Diamagnetism and the Landau bound combined

(a) A particle in the plane has H = Π² + V, where Π = p − A and ħ = 2m = 1. The field curl A is B = 3r + 8, and V = r⁶/2. Enclose its lowest energy E₀ over all angular momenta.
(b) As in (a), with B = 9r/2 + 8.

Bounds are rounded outwards (lower ones down, upper ones up). Gaps and percentages come from the rounded numbers as printed.

(a) As [Π₁, Π₂] = iB, Π² − B is a square. By the diamagnetic inequality also Π² ≥ div W − W² for any radial field W, with div W = W′ + W/r. Mixing them in shares θ and 1 − θ gives H ≥ U = V + θB + (1 − θ)(div W − W²).

θ = 1 has U = r⁶/2 + 3r + 8, and so E₀ ≥ 8.

θ = 0 with W = r has
  U = r⁶/2 + (2 − r²) = r⁶/2 − r² + 2
  U − 5/4 = r⁶/2 − r² + 3/4 = (r² − 1)²(r²/2 + 3/4) + r⁴/4 ≥ 0
so E₀ ≥ 5/4 = 1.25.

θ = 9/10 with W = 21r/5 + 4/5 has
  U = r⁶/2 + (9/10)(3r + 8) + (1/10)(−441r²/25 − 168r/25 + 194/25 + 4/(5r)) = r⁶/2 − 441r²/250 + 507r/250 + 997/125 + 2/(25r)
  r(U − 26/3) = r⁷/2 − 441r³/250 + 507r²/250 − 259r/375 + 2/25 = (r − 4/5)²[r(r − 1/3)²(r²/2 + 17r/15 + 83/50) + (6766/3375)(r − 1605/6766)² + 4949/405960] + 2r³/75 + 1573r²/75000 ≥ 0
so E₀ ≥ 26/3 > 8.666.

Upper bound. Take A azimuthal, of size r² + 4r. Radial states see the potential r⁶/2 + r⁴ + 8r³ + 16r². The state ψ = e^(−a²r²/2) has ⟨rⁿ⁺²⟩/⟨rⁿ⟩ = (n + 2)/(2a²) and ⟨r⟩ = √π/(2a), and kinetic energy a². So ⟨H⟩ = a² + 3/a⁶ + 2/a⁴ + 6√π/a³ + 16/a², which has a minimum near a = 2.22, and a = 9/4 gives E₀ ≤ 81/16 + 4096/177147 + 512/6561 + 128√π/243 + 256/81 < 9.258.

So 8.666 ≤ E₀ ≤ 9.258, a gap of 6.4% of ⟨Π²⟩ (9.22). Numerically (uncertified) E₀ ≈ 9.2480. On the same scale the lower bounds 8.000, 1.250 and 8.666 miss it by 14%, 87% and 6.3%, and the upper by 0.11%.

(b) θ = 1 has U = r⁶/2 + 9r/2 + 8, and so E₀ ≥ 8.

θ = 0 with W = r has
  U = r⁶/2 + (2 − r²) = r⁶/2 − r² + 2
  U − 5/4 = r⁶/2 − r² + 3/4 = (r² − 1)²(r²/2 + 3/4) + r⁴/4 ≥ 0
so E₀ ≥ 5/4 = 1.25.

θ = 9/10 with W = 10r − 7r² has
  U = r⁶/2 + (9/10)(9r/2 + 8) + (1/10)(−49r⁴ + 140r³ − 100r² − 21r + 20) = r⁶/2 − 49r⁴/10 + 14r³ − 10r² + 39r/20 + 46/5
  U − 91/10 = (r − 1/2)²[(r − 2)²(r²/2 + 39r/16 + 1/10) + r³/16 + 25r²/8] + 13r²/160 + r/80 ≥ 0
so E₀ ≥ 91/10 = 9.1.

Upper bound. Take A azimuthal, of size 3r²/2 + 4r. Radial states see the potential r⁶/2 + 9r⁴/4 + 12r³ + 16r². The state ψ = e^(−a²r²/2) has ⟨rⁿ⁺²⟩/⟨rⁿ⟩ = (n + 2)/(2a²) and ⟨r⟩ = √π/(2a), and kinetic energy a². So ⟨H⟩ = a² + 3/a⁶ + 9/(2a⁴) + 9√π/a³ + 16/a², which has a minimum near a = 2.31, and a = 7/3 gives E₀ ≤ 49/9 + 2187/117649 + 729/4802 + 243√π/343 + 144/49 < 9.81.

So 9.10 ≤ E₀ ≤ 9.81, a gap of 7.3% of ⟨Π²⟩ (9.78). Numerically (uncertified) E₀ ≈ 9.796. On the same scale the lower bounds 8.00, 1.25 and 9.10 miss it by 18%, 87% and 7.1%, and the upper by 0.14%.